Li₃Be¹²⁺ as a regular tetrahedron: a lower bound from the local energy of a combination of Slater functions

An electron moves around these fixed nuclei, with positions (x, y, z) in bohr:
  1: charge 4 at (0.134, 0, 0.095)
  2: charge 3 at (−0.046, 0.18, −0.159)
  3: charge 3 at (−0.046, −0.18, −0.159)
  4: charge 3 at (−0.226, 0, 0.095)
E is the ground-state energy. In atomic units, without the constant repulsion between the nuclei, H = −∇²/2 + V, where V is the sum over the nuclei of −(charge)/(distance from the nucleus). Write Δ for ∇².
A variational calculation with many Gaussians gives E ≈ −35.51 (computed). The task is to prove a lower bound without a basis set.

Terms that are alike share a coefficient, and are written as sums:
  Σ is over all the nuclei
  Σ_A is over nucleus 1
  Σ_B is over nuclei 2, 3 and 4
  Σ_K is over the pairs (1, 2), (1, 3) and (1, 4), 0.36 apart
  Σ_L is over the pairs (2, 3), (2, 4) and (3, 4), 0.36 apart
  Σ_T is over the triples (1, 2, 3), (1, 2, 4) and (1, 3, 4)
  Σ_U is over the triple (2, 3, 4)
Inside a sum, a, b and d are the electron's distances from the first, second and third nucleus. So |∇a| = 1 and Δa = 2/a, and c = ∇a·∇b is the cosine of the angle between the directions to the two nuclei. Also r² = x² + y² + z².

For a positive function P, which may have cusps but no kink across a surface, the local energy of φ = P is
  W = Hφ/φ = V − ΔP/(2P).
For any state ψ, integration by parts gives ⟨ψ|H − W|ψ⟩ = ∫|∇ψ − ψ∇φ/φ|²/2 ≥ 0, so E ≥ inf W (Barta's inequality). If P is a linear combination of fixed functions, W ≥ a given bound is one linear constraint on the coefficients for each point, so the best bound comes from linear programs, and needs no integrals. Only a few constraints are active. Adding a multiple of f to P changes W at the rate ((V − W)f − Δf/2)/P. The sum of these rates, weighted by the active constraints' Lagrange multipliers, is the rate at which the best bound starts to change, so it gives the coefficient's sign. The exception is an f that outgrows P far away, as a negative coefficient would then make P negative. Limits are for ε → 0⁺. Where W diverges, the constraint is that its leading coefficient is not negative, and the rates are those of that coefficient. The rates use the printed coefficients. Multipliers and optimized values are only computed. The multipliers add up to 1, apart from those where W diverges, and negligible ones are left out. “Proved” means that P > 0 and W ≥ the bound were verified for all configurations by interval arithmetic on boxes, with 1/r as a coordinate far away, and with each pole bounded through its coefficient. Proved bounds are rounded down, and the gaps and their percentages come from the bounds and E as printed.

Far away, W tends to −k²/2 if P falls off as exp(−kr), so the bound can only approach E if k ≤ √(−2E) ≈ 8.43. Start with equal orbitals on all the nuclei, P = Σ(exp(−8.1a)). At a nucleus, W has a pole with coefficient 8.1/P minus the charge. For one nucleus of each kind:
  nucleus 1: P ≈ 1.163, coefficient 2.965
  nucleus 2: P ≈ 1.163, coefficient 3.965
No pole is negative, and E ≥ −55.3 is proved, which leaves a gap of 20 to the computed E. W is lowest at (−0.03, 0, −0.02), 0.20 from nucleus 1, which is constraint (1).

Each new term comes from a scan of simple ones, with exponents and constants sized from the variational calculation. Every candidate in turn is added, with all the coefficients roughly optimized, and is set aside if that fails or makes them very large. One of the rest is picked by how close its bound comes to the computed E, with a penalty for a long formula. The other candidates shown are sampled afterwards, favouring those that gain, but leaving out any that beat it or nearly tie. Pairs of the candidates shown are tried too, though some may be skipped. A pair is kept only if it looks clearly better than those tried that include the term picked and have no tiny coefficient. The search also tries dropping a term that it added earlier. These tries are reported only when they are adopted.

Round 1. About 70 candidates are tried for a term βf, including these:
  f = Σ_A(a exp(−8.1a)), Δf = Σ_A((2/a − 32.4 + 65.61a) exp(−8.1a)). It outgrows P far away, so β ≥ 0.
  f = Σ_B(a exp(−8.1a)), Δf = Σ_B((2/a − 32.4 + 65.61a) exp(−8.1a)). It outgrows P far away, so β ≥ 0.
  f = Σ_K(exp(−8.1b)/(0.3 + a)), Δf = Σ_K((−16.2/(b(0.3 + a)) + 65.61/(0.3 + a) − 2/(a(0.3 + a)²) + 16.2c/(0.3 + a)² + 2/(0.3 + a)³) exp(−8.1b)).
  f = Σ_A(exp(−8.1a)), Δf = Σ_A((65.61 − 16.2/a) exp(−8.1a)).
  f = Σ_T(exp(−2.7a − 2.7b − 2.7d)).
  f = Σ_U((a + b + d) exp(−2.7a − 2.7b − 2.7d)). It outgrows P far away, so β ≥ 0.
With all the coefficients optimized again:
  f | rate at (1) | best β | bound
  Σ_A(a exp(−8.1a)) | 1.1 | 3.4 | −52.5
  Σ_B(a exp(−8.1a)) | 2.4 | 4.1 | −51.1
  Σ_K(exp(−8.1b)/(0.3 + a)) | 16 | 1.5 | −49.7
  Σ_A(exp(−8.1a)) | 1.0 | 0.65 | −55.0
  Σ_T(exp(−2.7a − 2.7b − 2.7d)) | 23 | 4.5 | −39.9
  Σ_U((a + b + d) exp(−2.7a − 2.7b − 2.7d)) | 2.0 | 5.9 | −50.4
Keep Σ_T(exp(−2.7a − 2.7b − 2.7d)), so that P = Σ(exp(−8.1a)) + β Σ_T(exp(−2.7a − 2.7b − 2.7d)).
With β = 4.5, E ≥ −40 is proved, which leaves a gap of 4.5.
At the optimum, the active constraints are:
  (1) (−0.31, 0, −0.22), 0.33 from nuclei 2, 3 and 4: multiplier 0.79
  (2) (0.25, 0, 0.18), 0.14 from nucleus 1: multiplier 0.21

Round 2. About 70 candidates are tried for a term γf, including these:
  f = Σ_L(b² exp(−8.1a) + a² exp(−8.1b)), Δf = Σ_L((6 − 16.2b²/a + 65.61b² − 32.4bc) exp(−8.1a) + (6 − 16.2a²/b + 65.61a² − 32.4ac) exp(−8.1b)). It outgrows P far away, so γ ≥ 0.
  f = Σ_K(exp(−4.05a − 8.1b)), Δf = Σ_K((−8.1/a − 16.2/b + 16.4025(5 + 4c)) exp(−4.05a − 8.1b)).
  f = Σ_K(exp(−8.1a)/(1 + b)), Δf = Σ_K((−16.2/(a(1 + b)) + 65.61/(1 + b) − 2/(b(1 + b)²) + 16.2c/(1 + b)² + 2/(1 + b)³) exp(−8.1a)).
  f = Σ_B(exp(−8.1a)/(1 + a)), Δf = Σ_B((−16.2/(a(1 + a)) + 65.61/(1 + a) − 2/(a(1 + a)²) + 16.2/(1 + a)² + 2/(1 + a)³) exp(−8.1a)).
  f = r² exp(−8.1√(0.05 + r²)), Δf = (6 + 65.61r⁴/(0.05 + r²) + 8.1r⁴/((0.05 + r²)√(0.05 + r²)) − 56.7r²/√(0.05 + r²)) exp(−8.1√(0.05 + r²)). It outgrows P far away, so γ ≥ 0.
  f = Σ_L(ab exp(−4.05a − 4.05b)), Δf = Σ_L((2a/b + 2b/a − 8.1a(2 + c) − 8.1b(2 + c) + 2c + 32.805ab(1 + c)) exp(−4.05a − 4.05b)). It outgrows P far away, so γ ≥ 0.
  f = Σ_K(a exp(−8.1b)), Δf = Σ_K((2/a − 16.2a/b + 65.61a − 16.2c) exp(−8.1b)). It outgrows P far away, so γ ≥ 0.
With all the coefficients optimized again:
  f | rates at (1), (2) | weighted sum | best γ | bound
  Σ_L(b² exp(−8.1a) + a² exp(−8.1b)) | −0.71, −0.30 | −0.62 | no gain (meaning under about 1% of what is left to gain)
  Σ_K(exp(−4.05a − 8.1b)) | −0.90, −1.0 | −0.92 | −2.1 | −38.2
  Σ_K(exp(−8.1a)/(1 + b)) | −0.58, 7.9 | 1.2 | 0.94 | −39.6
  Σ_B(exp(−8.1a)/(1 + a)) | −1.6, −1.0 | −1.5 | −0.69 | −38.8
  r² exp(−8.1√(0.05 + r²)) | 0.092, 0.033 | 0.080 | 23 | −39.1
  Σ_L(ab exp(−4.05a − 4.05b)) | 0.57, −0.011 | 0.45 | 7.9 | −38.8
  Σ_K(a exp(−8.1b)) | 0.78, −0.16 | 0.58 | 0.81 | −39.7
Keep Σ_K(exp(−4.05a − 8.1b)), so that P = Σ(exp(−8.1a)) + β Σ_T(exp(−2.7a − 2.7b − 2.7d)) + γ Σ_K(exp(−4.05a − 8.1b)).
With γ = −2 and β = 4.5, E ≥ −38.3 is proved, which leaves a gap of 2.8.
At the optimum, the active constraints are:
  (1) (−0.39, 0, −0.28), 0.41 from nuclei 2, 3 and 4: multiplier 0.81
  (2) (0.02, 0.17, −0.11), 0.083 from nucleus 2: multiplier 0.14
  (3) (0.29, 0, 0.2), 0.19 from nucleus 1: multiplier 0.05

Round 3. About 70 candidates are tried for a term δf, including these:
  f = Σ_L((a − b) exp(−8.1a) + (b − a) exp(−8.1b)), Δf = Σ_L((2/a − 16.2(a − b)/a − 2/b + 16.2(c − 1) + 65.61(a − b)) exp(−8.1a) + (−2/a + 2/b − 16.2(b − a)/b + 16.2(c − 1) + 65.61(b − a)) exp(−8.1b)).
  f = Σ_B(a² exp(−15a)), Δf = Σ_B((6 − 90a + 225a²) exp(−15a)).
  f = Σ_A(a² exp(−8.1a)), Δf = Σ_A((6 − 48.6a + 65.61a²) exp(−8.1a)). It outgrows P far away, so δ ≥ 0.
  f = Σ_L((a − b)² exp(−4.05a − 4.05b)), Δf = Σ_L((4(a − b)/a − 8.1(a − b)²/a − 4(a − b)/b − 8.1(a − b)²/b + 4(1 − c) + 32.805(1 + c)(a − b)²) exp(−4.05a − 4.05b)).
  f = Σ_T((a + b + d) exp(−2.7a − 2.7b − 2.7d)). It outgrows P far away, so δ ≥ 0.
  f = Σ_K((a − b) exp(−8.1a)), Δf = Σ_K((2/a − 16.2(a − b)/a − 2/b + 16.2(c − 1) + 65.61(a − b)) exp(−8.1a)).
  f = Σ_K(exp(−8.1a − 4.05b)), Δf = Σ_K((−16.2/a − 8.1/b + 16.4025(5 + 4c)) exp(−8.1a − 4.05b)).
With all the coefficients optimized again:
  f | rates at (1), (2), (3) | weighted sum | best δ | bound
  Σ_L((a − b) exp(−8.1a) + (b − a) exp(−8.1b)) | 1.9, −6.2, 0.23 | 0.68 | 0.37 | −37.92
  Σ_B(a² exp(−15a)) | −0.031, −0.062, −0.017 | −0.035 | −7.5 | −38.06
  Σ_A(a² exp(−8.1a)) | 0.047, −0.057, 0.12 | 0.036 | 2.6 | −38.13
  Σ_L((a − b)² exp(−4.05a − 4.05b)) | −0.24, 0.76, −0.029 | −0.089 | −2.6 | −37.96
  Σ_T((a + b + d) exp(−2.7a − 2.7b − 2.7d)) | 2.2, −1.1, 0.90 | 1.7 | 0.64 | −37.49
  Σ_K((a − b) exp(−8.1a)) | −0.018, 1.5, −5.6 | −0.085 | no gain
  Σ_K(exp(−8.1a − 4.05b)) | −0.32, 0.19, −2.3 | −0.35 | −0.17 | −38.13
Keep Σ_T((a + b + d) exp(−2.7a − 2.7b − 2.7d)), so that P = Σ(exp(−8.1a)) + β Σ_T(exp(−2.7a − 2.7b − 2.7d)) + γ Σ_K(exp(−4.05a − 8.1b)) + δ Σ_T((a + b + d) exp(−2.7a − 2.7b − 2.7d)).
With δ = 0.6, γ = −1.5 and β = 3.8, E ≥ −37.51 is proved, which leaves a gap of 2.0.
At the optimum, the active constraints are:
  (1) (0.18, 0.11, 0.05), 0.13 from nucleus 1: multiplier 0.77
  (2) (0.05, 0.16, −0.08), 0.13 from nucleus 2: multiplier 0.18
  (3) (−0.29, 0, −0.21), 0.31 from nuclei 2, 3 and 4: multiplier 0.05

Round 4. So far k = 8.1. Try other values in P = Σ(exp(−ka)) + β Σ_T(exp(−ka/3 − kb/3 − kd/3)) + γ Σ_K(exp(−0.5ka − kb)) + δ Σ_T((a + b + d) exp(−ka/3 − kb/3 − kd/3)), with k/3 rounded up to two digits, optimizing the coefficients for each:
  k = 6: −44.72
  k = 6.7: −39.11
  k = 7.3: −37.62
  k = 7.9: −37.50
  k = 8.1: −37.49
  k = 8.4: −37.42
Keep k = 8.4, so that P = Σ(exp(−8.4a)) + β Σ_T(exp(−2.8a − 2.8b − 2.8d)) + γ Σ_K(exp(−4.2a − 8.4b)) + δ Σ_T((a + b + d) exp(−2.8a − 2.8b − 2.8d)).
With δ = 1.5, γ = −1.4 and β = 3.5, E ≥ −37.45 is proved, which leaves a gap of 1.9.
At the optimum, the active constraints are:
  (1) (0.168, 0.103, 0.047), 0.12 from nucleus 1: multiplier 0.7
  (2) (0.04, 0.15, −0.08), 0.12 from nucleus 2: multiplier 0.16
  (3) (−0.3, 0, −0.21), 0.31 from nucleus 4: multiplier 0.14

Round 5. About 70 candidates are tried for a term ηf, including these:
  f = Σ_A(a² exp(−8.4a)), Δf = Σ_A((6 − 50.4a + 70.56a²) exp(−8.4a)). It outgrows P far away, so η ≥ 0.
  f = Σ_B(exp(−8.4a)), Δf = Σ_B((70.56 − 16.8/a) exp(−8.4a)).
  f = Σ_K(exp(−1.68a − 6.72b)), Δf = Σ_K((−3.36/a − 13.44/b + 2.8224(17 + 8c)) exp(−1.68a − 6.72b)).
  f = Σ_K((a − b) exp(−8.4a)), Δf = Σ_K((2/a − 16.8(a − b)/a − 2/b + 16.8(c − 1) + 70.56(a − b)) exp(−8.4a)).
  f = r² exp(−8.4√(0.05 + r²)), Δf = (6 + 70.56r⁴/(0.05 + r²) + 8.4r⁴/((0.05 + r²)√(0.05 + r²)) − 58.8r²/√(0.05 + r²)) exp(−8.4√(0.05 + r²)). It outgrows P far away, so η ≥ 0.
  f = Σ_K(a² exp(−8.4b)), Δf = Σ_K((6 − 16.8a²/b + 70.56a² − 33.6ac) exp(−8.4b)). It outgrows P far away, so η ≥ 0.
  f = Σ_K((b² − a²) exp(−15b)), Δf = Σ_K((30a²/b − 90b − 225a² + 60ac + 225b²) exp(−15b)).
With all the coefficients optimized again:
  f | rates at (1), (2), (3) | weighted sum | best η | bound
  Σ_A(a² exp(−8.4a)) | −0.18, −0.012, 0.012 | −0.13 | no gain
  Σ_B(exp(−8.4a)) | −2.7, 0.86, −1.9 | −2.0 | −0.46 | −36.62
  Σ_K(exp(−1.68a − 6.72b)) | −1.6, 2.8, −1.2 | −0.84 | −1.1 | −36.78
  Σ_K((a − b) exp(−8.4a)) | −2.2, 2.0, −0.023 | −1.2 | −1.2 | −37.14
  r² exp(−8.4√(0.05 + r²)) | −0.036, −0.050, 0.066 | −0.024 | no gain
  Σ_K(a² exp(−8.4b)) | −0.27, −1.3, 0.43 | −0.34 | no gain
  Σ_K((b² − a²) exp(−15b)) | 0.0094, 0.92, 0.30 | 0.20 | 1.1 | −37.28
Keep Σ_B(exp(−8.4a)), so that P = Σ(exp(−8.4a)) + β Σ_T(exp(−2.8a − 2.8b − 2.8d)) + γ Σ_K(exp(−4.2a − 8.4b)) + δ Σ_T((a + b + d) exp(−2.8a − 2.8b − 2.8d)) + η Σ_B(exp(−8.4a)).
With η = −0.46, δ = 2.2, γ = −0.4 and β = 2.65, E ≥ −36.65 is proved, which leaves a gap of 1.1.
At the optimum, the active constraints are:
  (1) (−0.25, 0, −0.07), 0.17 from nucleus 4: multiplier 0.62
  (2) (0.25, 0.08, 0.11), 0.14 from nucleus 1: multiplier 0.21
  (3) (−0.002, 0.148, −0.105), 0.077 from nucleus 2: multiplier 0.17

Round 6. About 70 candidates are tried for a term ζf, including these:
  f = Σ_L(exp(−4.2a − 4.2b)), Δf = Σ_L((−8.4/a − 8.4/b + 35.28(1 + c)) exp(−4.2a − 4.2b)).
  f = Σ_L(b exp(−8.4a) + a exp(−8.4b)), Δf = Σ_L((2/b − 16.8b/a + 70.56b − 16.8c) exp(−8.4a) + (2/a − 16.8a/b + 70.56a − 16.8c) exp(−8.4b)).
  f = Σ_L(exp(−7.5a − 7.5b)), Δf = Σ_L((−15/a − 15/b + 112.5(1 + c)) exp(−7.5a − 7.5b)).
  f = Σ_L((a − b)² exp(−4.2a − 4.2b)), Δf = Σ_L((4(a − b)/a − 8.4(a − b)²/a − 4(a − b)/b − 8.4(a − b)²/b + 4(1 − c) + 35.28(1 + c)(a − b)²) exp(−4.2a − 4.2b)).
  f = Σ_B(a³ exp(−8.4a)), Δf = Σ_B((12a − 67.2a² + 70.56a³) exp(−8.4a)). It outgrows P far away, so ζ ≥ 0.
  f = Σ_L(exp(−6.72a − 1.68b) + exp(−1.68a − 6.72b)), Δf = Σ_L((−13.44/a − 3.36/b + 2.8224(17 + 8c)) exp(−6.72a − 1.68b) + (−3.36/a − 13.44/b + 2.8224(17 + 8c)) exp(−1.68a − 6.72b)).
With all the coefficients optimized again:
  f | rates at (1), (2), (3) | weighted sum | best ζ | bound
  Σ_L(exp(−4.2a − 4.2b)) | 2.9, −1.3, 2.5 | 2.0 | 0.20 | −36.32
  Σ_L(b exp(−8.4a) + a exp(−8.4b)) | −4.0, −1.1, 2.7 | −2.3 | −0.16 | −36.31
  Σ_L(exp(−7.5a − 7.5b)) | 0.45, −0.21, 1.8 | 0.54 | 0.27 | −36.54
  Σ_L((a − b)² exp(−4.2a − 4.2b)) | −0.47, −0.038, 0.72 | −0.18 | −1.8 | −36.45
  Σ_B(a³ exp(−8.4a)) | −0.063, −0.010, −0.14 | −0.065 | no gain
  Σ_L(exp(−6.72a − 1.68b) + exp(−1.68a − 6.72b)) | 2.6, −2.9, 9.4 | 2.6 | 0.14 | −36.29
Keep Σ_L(exp(−6.72a − 1.68b) + exp(−1.68a − 6.72b)), so that P = Σ(exp(−8.4a)) + β Σ_T(exp(−2.8a − 2.8b − 2.8d)) + γ Σ_K(exp(−4.2a − 8.4b)) + δ Σ_T((a + b + d) exp(−2.8a − 2.8b − 2.8d)) + η Σ_B(exp(−8.4a)) + ζ Σ_L(exp(−6.72a − 1.68b) + exp(−1.68a − 6.72b)).
With ζ = 0.15, η = −0.76, δ = 2, γ = 0 and β = 1.8, E ≥ −36.31 is proved, which leaves a gap of 0.80.

In all, P = Σ(exp(−8.4a)) + 1.8 Σ_T(exp(−2.8a − 2.8b − 2.8d)) + 2 Σ_T((a + b + d) exp(−2.8a − 2.8b − 2.8d)) − 0.76 Σ_B(exp(−8.4a)) + 0.15 Σ_L(exp(−6.72a − 1.68b) + exp(−1.68a − 6.72b))
gives E ≥ −36.31. The gap is 2.3% of the binding energy, −E.